Barta's bound for the XXZ model on a strip of 11 edge-sharing triangles

For 13 spins 1/2, H = Σ (−SᵢˣSⱼˣ − SᵢʸSⱼʸ + SᵢᶻSⱼᶻ) over 23 bonds: the path 1–2–…–13, 1–3, 2–4, 3–5, 4–6, 5–7, 6–8, 7–9, 8–10, 9–11, 10–12, 11–13. Bound the lowest energy E with total Sᶻ = 1/2, and the step from E to the lowest energy with Sᶻ = 3/2.

Bounds are rounded outwards (lower ones down, upper ones up) unless marked “about”. Errors and the step's range come from the printed bounds.

Every exchange element is −1/2, though the graph has odd loops, so E ≥ min Hψ/ψ for any ψ > 0 on the 1716 configurations with 6 spins down. If a counts antiparallel bonds, ψ = 1 has Hψ/ψ = 5.75 − a. As a is at most 17 and averages 23×2×6×7/(13×12) = 161/13, −11.25 ≤ E ≤ −6.634.

Take ψ = tᵃ with t = 1.23. Exchanging an antiparallel bond's spins adds −½t^(the change in a) to the diagonal energy. The worst configuration at each a:
a | configurations | down spins of the worst | Hψ/ψ
17 | 8 | {2,3,6,7,10,11} | −2.75 − ½(1 + 4t⁻¹ + 12t⁻²) ≥ −8.842
16 | 61 | {2,3,6,7,11,12} | −2.25 − ½(t + 5 + 3t⁻¹ + 7t⁻²) ≥ −8.898
15 | 190 | {1,4,6,8,11,12} | −1.75 − ½(2t² + 6 + 4t⁻¹ + 3t⁻²) ≥ −8.881
14 | 302 | {1,4,6,8,10,13} | −1.25 − ½(4t² + 6 + 4t⁻¹) ≥ −8.902
13 | 362 | {1,4,6,8,10,12} | −0.75 − ½(6t² + 2t + 3 + 2t⁻¹) ≥ −8.832
12 | 267 | {3,4,5,9,10,11} | −0.25 − ½(8t² + 4t) ≥ −8.762
11 | 230 | {2,3,4,9,10,11} | 0.25 − ½(2t⁴ + 5t² + 3t + 1) ≥ −8.167
10 | 115 | {1,5,6,7,8,13} | 0.75 − ½(3t⁴ + 4t² + 2t + 1) ≥ −7.440
9 | 100 | {1,2,7,8,9,10} | 1.25 − ½(3t⁴ + 2t³ + 3t² + t) ≥ −6.929
8 | 36 | {1,6…10} | 1.75 − ½(3t⁴ + t³ + 3t² + t) ≥ −5.499
7 | 26 | {1,8…12} | 2.25 − ½(2t⁴ + 3t² + 2t) ≥ −3.539
6 | 11 | {4…9} | 2.75 − ½(3t⁴ + t³ + 2t²) ≥ −3.127
5 | 6 | {2…7} | 3.25 − ½(2t⁴ + 2t² + t) ≥ −1.167
3 | 2 | {1…6} | 4.25 − ½(2t⁴ + t²) ≥ 1.204
So E ≥ −8.902. Raising t worsens the row a = 14, and lowering it a = 16. Numerically, those values of a hold 26% and 19% of the true state's weight.

For comparison, H is half the sum of the stars of 2, 3 and 4 bonds around every site, with the minima −(2 + 2)/4, −(3 + 2)/4 and −(4 + 2)/4, so E ≥ ½(−2×1 − 2×1.25 − 9×1.5) = −9.

The eigenvector certifies −8.09709 ≤ E ≤ −8.09708. Barta's and Rayleigh's bounds, each optimized, with parameters counted after symmetry and errors relative to that upper end:
  tᵃ (1 parameter): −8.901 (9.9%) and −7.883 (2.6%)
  a factor per bond and site (18 parameters, 0.1 s): −8.623 (6.5%) and −7.953 (1.8%)
  + pairs at distance 2 (28 parameters, 0.3 s): −8.362 (3.3%) and −8.078 (0.24%)
  + all pairs (41 parameters, 0.6 s): −8.243 (1.8%) and −8.0943 (0.034%)
Rayleigh's best t is about 1.389, and at its unrounded value Barta's bound is about −10.9.

With 5 spins down, such functions give [−7.62, −7.4561]. So by them alone the step lies between −7.62 + 8.0943 = 0.4743 and −7.4561 + 8.243 = 0.7869. That sector's eigenvector certifies [−7.45850, −7.45849], and the two eigenvectors narrow the difference to [0.63858, 0.6386].